Proving Temple's hypothesis for ¹Σ⁺, ³Σ⁺ and ³Π in FO¹⁵⁺ at R = 1 bohr

Two electrons move in the continuum around fixed nuclei: F and O are a distance R apart, where R = 1. In atomic units Ĥ = h₁ + h₂ + 1/r₁₂, with h = −∇²/2 − 9/r_F − 8/r_O. Energies omit the nuclear repulsion, 72/1 = 72. The point group is C∞v, of whose rotations about the z axis only multiples of 45° are used to sort the states. In each of the sectors ¹Σ⁺ (totally symmetric), ³Σ⁺ and ³Π (transforming like x), the levels are E₀ ≤ E₁ ≤ …, with each multiplet counted once. How much repulsion must a bound on E₁ keep for Temple's inequality to bound E₀?

Bounds are rounded outwards (lower ones and ρ down, upper ones up). Gaps and widths come from the printed numbers, and the gaps are rounded up.

For a normalized ψ of K symmetrized correlated Gaussians, λ = ⟨Ĥ⟩ is an upper bound and r = (Ĥ − λ)ψ is the residual. If λ < ρ ≤ E₁, then (Ĥ − E₀)(Ĥ − ρ) ≥ 0, which gives Temple's E₀ ≥ λ − ‖r‖²/(ρ − λ). Even with half its kinetic energy, h is certified to stay above −104. So with T the electrons' kinetic energy and any s > 0, Ĥ + c ≥ (T + s)/2 for c = 208 + s/2. Dividing the product by Ĥ + c discounts the residual's short wavelengths, and gives the weighted bound E₀ ≥ λ − μ(ρ + c)/(ρ − λ) for a certified μ ≥ 2⟨r|(T + s)⁻¹|r⟩. Both norms are rounded up far enough to cover the rounding of λ.

The states of h below −9.6 are counted by the eigenvalues above 1 of its Birman–Schwinger kernel. Expanding that in 1300 Sturmians, with a bound on the rest, shows that eigenvalue number 18 is at most 0.957, so there are only 17: 7×σ + 4×π + δ. Gaussian orbitals |i⟩ approximate those, and 4×σ + 2×π more, marked °, allow for correlation. Bounds on their residuals prove h ≥ Σ eᵢ|i⟩⟨i| − 9.6(1 − P), where P projects on all 25. These are the main ones used below, with their radius about the centre of charge, their mean inverse distance from each kind of centre (which shows where they sit) and their e:

orbital | √⟨r²⟩ | ⟨1/r_F⟩ | ⟨1/r_O⟩ | e
1σ | 0.503 | 8.99 | 1.01 | −48.532
2σ | 0.563 | 1.01 | 7.97 | −41.054
3σ | 0.480 | 2.16 | 1.93 | −21.191
1π | 0.664 | 1.97 | 1.32 | −18.374
4σ | 0.92 | 2.33 | 0.82 | −16.213
2π | 0.77 | 1.46 | 1.84 | −15.581
5σ | 1.0 | 0.86 | 2.11 | −14.637
6σ | 0.74 | 1.79 | 1.85 | −12.481
7σ | 1.1 | 1.17 | 1.15 | −10.851
3π | 1.0 | 1.23 | 1.25 | −10.124
4π | 1.3 | 1.04 | 0.87 | −10.020
5π° | 0.78 | 2.17 | 2.63 | −6.971
9σ° | 0.87 | 1.20 | 3.71 | −5.756
10σ° | 0.73 | 3.81 | 4.96 | −4.181
6π° | 0.83 | 2.82 | 2.13 | −2.043
11σ° | 0.70 | 4.59 | 4.33 | 0.159

Without repulsion a configuration has its bare energy, the sum of its e. A state with an electron outside P is only known to lie above −48.532 − 9.6 = −58.132, a ceiling on every bound from these orbitals. Bazley's projection restores part of the repulsion: by Cauchy–Schwarz, 1/r₁₂ is at least the operator that is (Q r₁₂ Q)⁻¹ on a set Q of configurations and 0 elsewhere, so that replacement lowers every level. A bound is set either by an eigenvalue of the matrix inside Q or by something left outside. Q starts from the lowest two configurations. Each later step adds the lowest one outside if that holds the bound down, and otherwise the one that gains most at that step. The first few give a certificate: with their bare energies D on a diagonal and a rounded matrix M ≥ Q r₁₂ Q, completing squares in D + M⁻¹ − x leaves as many negative ones as there are eigenvalues below x. That is done with the exact M⁻¹ and shown rounded, without terms under 0.0005, and rounding M and x can leave it a little below the table's row for the same configurations. The conclusions use each table's last row, and not these short certificates. Each table also shows how far below λ the two bounds on E₀ fall with that ρ, rounded up.

¹Σ⁺ has 11·12/2 (σ⊗σ) + 6·7/2 (π⊗π) + 1·2/2 (δ⊗δ) = 88 configurations. With K = 128 (11 s), λ = −91.594149, ‖r‖² = 34.9, s = 50, c = 233 and μ = 1.04×10⁻⁵.

added to Q | its bare energy | ρ set by | ρ | ρ − λ | Temple gap | weighted gap
nothing |  | 1σ 2σ | −89.59 | 2.004149 | 17.5 | 0.000745
(1σ)² | −48.532 − 48.532 = −97.064 | 1σ 2σ | −89.59 | 2.004149 | 17.5 | 0.000745
1σ 2σ | −48.532 − 41.054 = −89.586 | Q's matrix | −88.60 | 2.994149 | 11.7 | 0.000502
1σ 3σ | −48.532 − 21.191 = −69.723 | Q's matrix | −88.59 | 3.004149 | 11.7 | 0.000500
2σ 3σ | −41.054 − 21.191 = −62.245 | Q's matrix | −88.59 | 3.004149 | 11.7 | 0.000500
1σ 5σ | −48.532 − 14.637 = −63.169 | Q's matrix | −88.59 | 3.004149 | 11.7 | 0.000500
1σ 9σ° | −48.532 − 5.756 = −54.288 | Q's matrix | −88.58 | 3.014149 | 11.6 | 0.000499
all 88 |  | Q's matrix | −88.57 | 3.024149 | 11.6 | 0.000497

Dropping the repulsion already gives ρ > λ. For the first three, with x = −88.591:

rows of M | rows of M⁻¹, to four decimals | diagonal of D + M⁻¹ − x
0.245  −0.013  −0.046 | 4.1439  0.0731  0.3111 | −4.3291
−0.013  1.013  −0.065 | 0.0731  0.9951  0.1083 | 0.0001
−0.046  −0.065  0.628 | 0.3111  0.1083  1.6264 | 20.4944

The quadratic form is about 20.494(v₃ + 0.015v₁ + 0.005v₂)² − 4.334(v₁ − 0.016v₂)² + 0.0007v₂². Outside Q nothing is below (2σ)² at −82.108, so E₁ ≥ −88.591, against the table's −88.59.

³Σ⁺ has 11·10/2 (σ⊗σ) + 6·5/2 (π⊗π) = 70 configurations. With K = 128 (11 s), λ = −88.555934, ‖r‖² = 33.5, s = 50, c = 233 and μ = 2.25×10⁻⁵.

added to Q | its bare energy | ρ set by | ρ | ρ − λ | Temple gap | weighted gap
nothing |  | 1σ 3σ | −69.73 | 18.825934 | 1.78 | 0.000196
1σ 2σ | −48.532 − 41.054 = −89.586 | 1σ 3σ | −69.73 | 18.825934 | 1.78 | 0.000196
1σ 3σ | −48.532 − 21.191 = −69.723 | Q's matrix | −68.17 | 20.385934 | 1.65 | 0.000182
1σ 6σ | −48.532 − 12.481 = −61.013 | Q's matrix | −68.10 | 20.455934 | 1.64 | 0.000182
1σ 7σ | −48.532 − 10.851 = −59.383 | Q's matrix | −68.09 | 20.465934 | 1.64 | 0.000182
1σ 10σ° | −48.532 − 4.181 = −52.713 | Q's matrix | −68.07 | 20.485934 | 1.64 | 0.000182
1σ 11σ° | −48.532 + 0.159 = −48.373 | Q's matrix | −68.04 | 20.515934 | 1.64 | 0.000181
all 70 |  | Q's matrix | −67.98 | 20.575934 | 1.63 | 0.000181

Dropping the repulsion already gives ρ > λ. For the first three, with x = −68.102:

rows of M | rows of M⁻¹, to four decimals | diagonal of D + M⁻¹ − x
1.013  −0.062  0.046 | 0.9941  0.0855  −0.0374 | −20.4899
−0.062  0.648  −0.167 | 0.0855  1.6339  0.3202 | 0.0129
0.046  −0.167  0.840 | −0.0374  0.3202  1.2562 | 8.3452

The quadratic form is about −20.490(v₁ − 0.004v₂ + 0.002v₃)² + 8.345(v₃ + 0.038v₂)² + 0.0010v₂². Outside Q nothing is below 1σ 4σ at −64.745, so E₁ ≥ −68.102, against the table's −68.10.

³Π has 11·6 (σ⊗π) + 6·1 (π⊗δ) = 72 configurations. With K = 256 (42 s), λ = −65.21912, ‖r‖² = 40.0, s = 50, c = 233 and μ = 0.000134. This ψ also reaches ³Φ, which Bazley's bound puts above −58.132.

added to Q | its bare energy | ρ set by | ρ | ρ − λ | Temple gap | weighted gap
nothing |  | 1σ 2π | −64.12 | 1.09912 | 36.4 | 0.02059
1σ 1π | −48.532 − 18.374 = −66.906 | 1σ 2π | −64.12 | 1.09912 | 36.4 | 0.02059
1σ 2π | −48.532 − 15.581 = −64.113 | Q's matrix | −62.91 | 2.30912 | 17.4 | 0.00988
1σ 3π | −48.532 − 10.124 = −58.656 | Q's matrix | −62.87 | 2.34912 | 17.1 | 0.00971
1σ 5π° | −48.532 − 6.971 = −55.503 | Q's matrix | −62.83 | 2.38912 | 16.8 | 0.00955
1σ 6π° | −48.532 − 2.043 = −50.575 | Q's matrix | −62.79 | 2.42912 | 16.5 | 0.00939
1σ 4π | −48.532 − 10.020 = −58.552 | Q's matrix | −62.79 | 2.42912 | 16.5 | 0.00939
all 72 |  | Q's matrix | −62.75 | 2.46912 | 16.3 | 0.00924

Dropping the repulsion already gives ρ > λ. For the first three, with x = −62.866:

rows of M | rows of M⁻¹, to four decimals | diagonal of D + M⁻¹ − x
0.685  −0.216  −0.010 | 1.5813  0.3812  0.0832 | −2.4587
−0.216  0.937  −0.188 | 0.3812  1.1989  0.2181 | −0.0481
−0.010  −0.188  1.051 | 0.0832  0.2181  0.9913 | 5.2013

The quadratic form is about 5.201(v₃ + 0.016v₁ + 0.042v₂)² − 2.460(v₁ − 0.154v₂)² + 0.0007v₂². Outside Q nothing is below 2σ 1π at −59.428, so E₁ ≥ −62.866.

Below, E₀ is enclosed by λ and the smallest gap. Separate Ritz calculations bound E₁ from above. The width of E₀'s enclosure is given relative to the ionization energy (the ion's ground energy, from a separate trial function, less this level's upper bound: −48.524 + 91.594 = 43.070 for ¹Σ⁺, −48.524 + 88.555 = 40.031 for ³Σ⁺, −48.524 + 65.219 = 16.695 for ³Π).

sector | leading configurations of E₀ → E₁ (uncertified) | E₀ | width | E₁ | E₁ − E₀
¹Σ⁺ | (1σ)² (over 99%) → 1σ 2σ (over 99%) | [−91.594646, −91.594149] | 0.0012% | [−88.57, −88.549] | [3.024, 3.046]
³Σ⁺ | 1σ 2σ (over 99%) → 1σ 3σ (over 99%) | [−88.556115, −88.555934] | 0.00045% | [−67.98, −67.923] | [20.575, 20.634]
³Π | 1σ 1π (95%) → 1σ 2π (95%) | [−65.22836, −65.21912] | 0.055% | [−62.75, −62.669] | [2.469, 2.560]

The second Ritz value of ψ's Gaussians, −88.545 in ¹Σ⁺ and −67.575 in ³Σ⁺, is above E₁ and would be a false ρ. The lowest triplet is ³Σ⁺, as the same methods give ³Π ≥ −65.22836, ³Δ ≥ −58.920 and at least −58.132 in every other sector.